Stability against breakup of a biexciton with hole masses 5 and 1 and electron masses 3 and 2 in a plane

Four point charges move in a continuous plane, with H = Σ pᵢ²/2mᵢ + Σᵢ<ⱼ qᵢqⱼ/rᵢⱼ and ħ = 1. Particles 1 to 4 have charges +1, −1, −1, +1 and masses 5, 3, 2, 1. E is the bottom of the spectrum, at zero total momentum. Labels such as 12 name groups of particles. Is there a bound state, and by how much?

All bounds are rounded outwards (lower ones down, upper ones up), with T and the required −V rounded up. Percentages come from the printed numbers and, except the first trial function's, are rounded down.

By the HVZ theorem the continuum starts at the lowest breakup into two fragments. A trial energy proves binding only against lower bounds on those. A fragment with no attraction counts as 0, and a pair with attraction −g/r and ν = 1/mᵢ + 1/mⱼ has −2g²/ν. Triples are bounded below by a verified local energy (Barta) or by their pairs. Upper bounds come from Gaussians or from their own breakups. Rounded outwards:
12: g = 1, ν = 8/15, energy −3.75
13: g = 1, ν = 0.7, energy [−2.8572, −2.8571]
24: g = 1, ν = 4/3, energy −1.5
34: g = 1, ν = 1.5, energy [−1.3334, −1.3333]
123: [−3.8547, −3.8326], at least 2.2% below its pair 12
124: [−3.7579, −3.7500], not shown to be below its pair 12
134: [−2.8660, −2.8572], not shown to be below its pair 13
234: [−1.6479, −1.6325], at least 8.8% below its pair 24

The breakups are:
fragments | their charges | energy
12 + 34 | 0, 0 | [−5.0834, −5.0833]
13 + 24 | 0, 0 | [−4.3572, −4.3571]
123 + 4 | −1, +1 | [−3.8547, −3.8326]
124 + 3 | +1, −1 | [−3.7579, −3.7500]
134 + 2 | +1, −1 | [−2.8660, −2.8572]
234 + 1 | −1, +1 | [−1.6479, −1.6325]
14 + 23 | +2, −2 | 0
The lowest is 12 + 34.

A first trial function is exp(−Σ aᵢⱼrᵢⱼ²), with a₁₂ = 5.5, a₁₃ = 0.022, a₂₄ = 0.0060, a₃₄ = 0.69 and the rest zero. Its kinetic energy is Σaν ≈ (5.5 × 8/15 + 0.022 × 0.7 + 0.0060 × 4/3 + 0.69 × 1.5) ≈ 3.99. Each ⟨1/r⟩ is √(2π/Ω), where Ω is the pair's resistance in a network of conductances aᵢⱼ: Ω₁₂ = 0.1817, Ω₁₃ = 35.79, Ω₁₄ = 36.61, Ω₂₃ = 35.89, Ω₂₄ = 36.71, Ω₃₄ = 1.439. The potential energy is −5.880 − 0.4190 + 0.4143 + 0.4184 − 0.4137 − 2.090 ≈ −7.97. The total, about −3.98, is 22% short of −5.0834.

Sums of such Gaussians, with every aᵢⱼ locally optimized as a random search adds terms, under a growing cap on their widths, give in ball arithmetic the upper bounds U. Margins are relative, and rounded down.
Gaussians | U | margin below −5.0834 | seconds
1 | −3.98 | −21.8% | 0.04
3 | −4.80 | −5.58% | 0.1
8 | −5.04 | −0.854% | 0.4
20 | −5.2044 | 2.38% | 0.8
60 | −5.2631 | 3.53% | 1.9
200 | −5.2703 | 3.67% | 7.0

U first passes −5.0834 with 20 Gaussians. The system is bound, by at least 0.186. A separate splitting of H into triples gives E ≥ −6.027, so the binding energy is at most 0.944.

In the last trial state (⟨1/r⟩ is rounded so as to raise the energy, and ⟨r⟩ is uncertified):
pairs | qᵢqⱼ | ⟨1/r⟩ | ⟨r⟩ | ⟨r⟩ of the pair alone
12 | −1 | 6.5273 | 0.333 | 0.267
13 | −1 | 3.0232 | 0.790 | 0.350
14 | +1 | 1.6438 | 1.01 | –
23 | +1 | 1.8915 | 0.887 | –
24 | −1 | 1.9971 | 0.982 | 0.667
34 | −1 | 2.5280 | 0.767 | 0.750
Its potential energy is thus V ≤ −10.540, and its kinetic energy is found to be T ≤ 6.7202/m₁ + 5.8302/m₂ + 1.9185/m₃ + 1.0237/m₄. For other masses the same state, best dilated, gives E ≤ −V²/(4T). That proves binding if it's below each breakup whose fragments don't have opposite charges, since a 1/r tail binds any that do. For example:
change | T | E ≤ | those breakups ≥ | verdict
m₁ × 0.8 | 5.6064 | −4.953 | −4.762 (12 + 34) | bound
m₁ × 1.25 | 5.0016 | −5.552 | −5.388 (12 + 34) | bound
m₂ × 0.8 | 5.7563 | −4.824 | −4.577 (12 + 34) | bound
m₂ × 1.25 | 4.8818 | −5.689 | −5.620 (12 + 34) | bound
m₃ × 0.8 | 5.5103 | −5.040 | −4.981 (12 + 34) | bound
m₃ × 1.25 | 5.0786 | −5.468 | −5.179 (12 + 34) | bound
m₄ × 0.8 | 5.5264 | −5.025 | −4.893 (12 + 34) | bound
m₄ × 1.25 | 5.0657 | −5.482 | −5.289 (12 + 34) | bound
At the original masses it's enough that −V ≥ 10.353 > √(4 × 5.2704 × 5.0834). The repulsions add up to at most 3.536 and can only raise thresholds, so they could all be 5.2% stronger.